Closed walks for free fermions on the infinite edge-decorated cubic lattice

Each site has one fermion mode, and the number of particles is free. Letters name the sites of a cell, subscripts give the cell's coordinates, and H is the sum of h over all translations. Enclose the ground-state energy per cell, e₀, for
  (a) h = (−3a₀₀₀†b₀₀₀ − 3a₀₀₀†c₀₀₀ − 3a₀₀₀†d₀₀₀ − 2b₀₀₀†a₁₀₀ − 2c₀₀₀†a₀₁₀ − 2d₀₀₀†a₀₀₁ + h.c.)
  (b) h = (−a₀₀₀†b₀₀₀ − a₀₀₀†c₀₀₀ − a₀₀₀†d₀₀₀ + b₀₀₀†a₁₀₀ + c₀₀₀†a₀₁₀ + d₀₀₀†a₀₀₁ + h.c.) + a₀₀₀†a₀₀₀ − b₀₀₀†b₀₀₀ − c₀₀₀†c₀₀₀ − d₀₀₀†d₀₀₀
  (c) h = (−3a₀₀₀†b₀₀₀ − 3a₀₀₀†c₀₀₀ − 3a₀₀₀†d₀₀₀ − b₀₀₀†a₁₀₀ − c₀₀₀†a₀₁₀ − d₀₀₀†a₀₀₁ + h.c.)

Bounds, including intermediate ones, are rounded outwards (lower ones down, upper ones up). Percentages come from the rounded numbers as printed.

(a) Let T be the one-particle matrix, with traces per cell. Filling its negative levels gives e₀ = (tr T − S)/2, with S = tr |T|. S is bounded through the traces of powers of T, which are sums over closed walks. Here tr T = 0. Applied to each site's unit vector, T, T² and T³ give the nonzero amplitudes (with × marking repeats)
  site a: {−3 ×3, −2 ×3}, {6 ×6, 39}, {−129 ×3, −96 ×3, −18 ×15, −12 ×15}
  site b (and c, d, in another order): {−3, −2}, {4 ×2, 6 ×6, 9 ×2, 13}, {−129, −96, −18 ×5, −12 ×5}
Their squared norms add up to tr T² = 39 + 3·13 = 78, tr T⁴ = 1737 + 3·579 = 3474 and tr T⁶ = 84591 + 3·28197 = 169182. By Hölder's inequality, √((tr T²)³/tr T⁴) ≤ S ≤ √(n tr T²) for n sites. That is √(78³/3474) ≤ S ≤ √(4·78), or 11.6876 ≤ S ≤ 17.6636.

By the rows' sums of absolute values, every level has a size x between 0 and 15. Sum over the levels a polynomial that is nonnegative there, and whose only odd power is x:
  (x − 4)²(15 − x)(x + 23) = −x⁴ + 393x² − 2888x + 5520, so S ≤ (−3474 + 393·78 + 5520·4)/2888 ≤ 17.0568
  (x² − 9x + 13)²(x² + 18x + 94) = x⁶ − 123x⁴ + 6015x² − 18954x + 15886, so S ≤ (169182 − 123·3474 + 6015·78 + 15886·4)/18954 ≤ 14.4874
Finally, e₀ = −S/2.

Hence −7.2437 ≤ e₀ ≤ −5.8438, a gap of 24% of the upper bound's depth below the spectrum's mean (at 0). A grid of wavevectors gives −6.12 (uncertified).

(b) Here tr T = −2. Applied to each site's unit vector, T, T² and T³ give the nonzero amplitudes
  site a: {−1 ×3, 1 ×4}, {−1 ×6, 7}, {−8 ×3, −1 ×21, 1 ×15, 7, 8 ×3}
  site b (and c, d): {−1 ×2, 1}, {−1 ×6, 1 ×4, 3}, {−8, −3, −1 ×9, 1 ×11, 8}
So tr T² = 7 + 3·3 = 16, tr T⁴ = 55 + 3·19 = 112 and tr T⁶ = 469 + 3·157 = 940. By Hölder's inequality, √(16³/112) ≤ S ≤ √(4·16), or 6.0474 ≤ S ≤ 8.

Now x ≤ 7:
  (x − 2)²(7 − x)(x + 11) = −x⁴ + 89x² − 324x + 308, so S ≤ (−112 + 89·16 + 308·4)/324 = 212/27 ≤ 7.8519
  (x² − 4x + 3)²(x² + 8x + 19) = x⁶ − 23x⁴ + 235x² − 384x + 171, so S ≤ (940 − 23·112 + 235·16 + 171·4)/384 = 117/16 = 7.3125
Finally, e₀ = (−2 − S)/2.

Hence −4.6563 ≤ e₀ ≤ −4.0237, a gap of 21% of the upper bound's depth below the spectrum's mean (at −1). A grid of wavevectors gives −4.60.

(c) Here tr T = 0. Applied to each site's unit vector, T, T² and T³ give the nonzero amplitudes
  site a: {−3 ×3, −1 ×3}, {3 ×6, 30}, {−93 ×3, −39 ×3, −9 ×15, −3 ×15}
  site b (and c, d): {−3, −1}, {1 ×2, 3 ×6, 9 ×2, 10}, {−93, −39, −9 ×5, −3 ×5}
So tr T² = 30 + 3·10 = 60, tr T⁴ = 954 + 3·318 = 1908 and tr T⁶ = 31860 + 3·10620 = 63720. By Hölder's inequality, √(60³/1908) ≤ S ≤ √(4·60), or 10.6399 ≤ S ≤ 15.4920.

Now x ≤ 12:
  (2x − 7)²(12 − x)(x + 19) = −4x⁴ + 1059x² − 6727x + 11172, so S ≤ (−4·1908 + 1059·60 + 11172·4)/6727 ≤ 14.9541
  (x² − 7x + 7)²(x² + 14x + 56) = x⁶ − 77x⁴ + 2205x² − 4802x + 2744, so S ≤ (63720 − 77·1908 + 2205·60 + 2744·4)/4802 ≤ 12.5115
Finally, e₀ = −S/2.

Hence −6.2558 ≤ e₀ ≤ −5.3199, a gap of 18% of the upper bound's depth below the spectrum's mean (at 0). A grid of wavevectors gives −5.43.